Laser alignment of succinic anhydride at 50 GW/cm²

Treat succinic anhydride (SMILES O=C1CCC(=O)O1) as a rigid rotor with polarizabilities 10.44, 8.03 and 5.8 Å³ along its principal axes of inertia a, b and c (B3LYP/def2-SVPD), in a linearly polarized, nonresonant laser. With no angular momentum about the polarization, a state is a function of the polarization's direction n = (x, y, z) in that frame. In GHz, with L = −i n×∇ on the unit sphere, rounded rotational constants, a coupling of 0.3163 per Å³·GW/cm² and an isotropic shift dropped,

H = 5.92 L_x² + 2.35 L_y² + 1.72 L_z² − 73.4x² − 35.3y².

Ignoring nuclear spin, bound the ground level E, the distance δ to the lowest level that is odd under n → −n, and the alignment ⟨x²⟩. All claims are about this model, not about experiment.

Bounds, including derived ones, are rounded outwards (lower ones down, upper ones up). Percentages come from the printed numbers.

Write X = x², Y = y² and Z = z², so that X + Y + Z = 1. Since ‖(iL_x − w·yz)ψ‖² ≥ 0, L_x² ≥ w(Z − Y) − w²YZ for any real w, and cyclically for the other axes. The choices w = (−0.82, 4.93, −4.23) give

5.92 L_x² ≥ −4.8544(Z − Y) − 3.980608YZ,
2.35 L_y² ≥ 11.5855(X − Z) − 57.116515ZX,
1.72 L_z² ≥ −7.2756(Y − X) − 30.775788XY,

so H ≥ U ≈ −54.539X − 37.721Y − 16.44Z − 3.981YZ − 57.117ZX − 30.776XY. A quadratic on a triangle is lowest at a corner, or at a stationary point of an edge or of the inside. The corners give −54.539, −37.721 and −16.440, and the stationary points −56.122 at (0.834, 0, 0.166), −56.122 at (0.773, 0.227, 0) and −56.121 at (0.798, 0.132, 0.069). Hence E ≥ −56.13, where the potential alone gives −73.4.

The table shows what each square is worth, with the other w's optimized again. If the w's add to zero, U is the local energy of the exponential of a quadratic form, as in Barta's method. Slack is the distance to the best upper bound below, −54.356366719, relative to the zero-point energy 19.0.

choice | bound | slack
all three free | −56.13 | 9.3%
sum zero: (−0.75, 4.95, −4.2) | −56.14 | 9.4%
without 5.92 L_x² | −56.26 | 10%
without 2.35 L_y² | −63.77 | 50%
without 1.72 L_z² | −60.06 | 30%

Here the third free parameter gains almost nothing over Barta's form.

From above, |x|⁴ has ⟨x²⟩ = 9/11 and energy 4.07·16/7 − 73.4·9/11 − 35.3/11, so E ≤ −53.96, too high by 2.1% of the zero-point energy. To converge, keep the spherical harmonics of one parity up to degree J (Ritz's upper bound), and among the rest replace the potential by −73.4. That lowers H and leaves only degree J + 2 coupled, while higher degrees lie above 1.72(J + 4)(J + 5) − 73.4.

J (even, odd) | E | odd level | δ | time
0, 1 | [−70, −36] | [−63, −47] | [−27, 23] | 10 ms
2, 3 | [−56.8, −52.1] | [−54.69, −53.76] | [−2.6, 3.1] | 10 ms
4, 5 | [−54.40, −54.25] | [−54.313, −54.294] | [−0.07, 0.11] | 20 ms
6, 7 | [−54.3567, −54.3549] | [−54.30867, −54.30851] | [0.0462, 0.0482] | 20 ms
8, 9 | [−54.3563680, −54.3563580] | [−54.30864271, −54.30864213] | [0.047715, 0.047726] | 30 ms
10, 11 | [−54.356366748, −54.356366719] | [−54.308642650, −54.308642646] | [0.0477240, 0.0477242] | 40 ms

This passes the three squares at J = 4. Without the laser δ would be 4.07, so it is now 0.012 of that. E is concave in the coefficient 73.4 of −x², with slope −⟨x²⟩. It is at least −53.7958 at 72.7 and −54.9181 at 74.1, and at most −54.3563 midway. So (−53.7958 + 54.3563)/0.7 ≤ ⟨x²⟩ ≤ (−54.3563 + 54.9181)/0.7, and the a axis of succinic anhydride has 0.8007 ≤ ⟨x²⟩ ≤ 0.8026. The last Ritz state has means (0.802, 0.107, 0.092) for (X, Y, Z), uncertified.

Gaps and ratios use the printed bounds unless stated. Intermediate decimals and uncertified values are each rounded from full precision.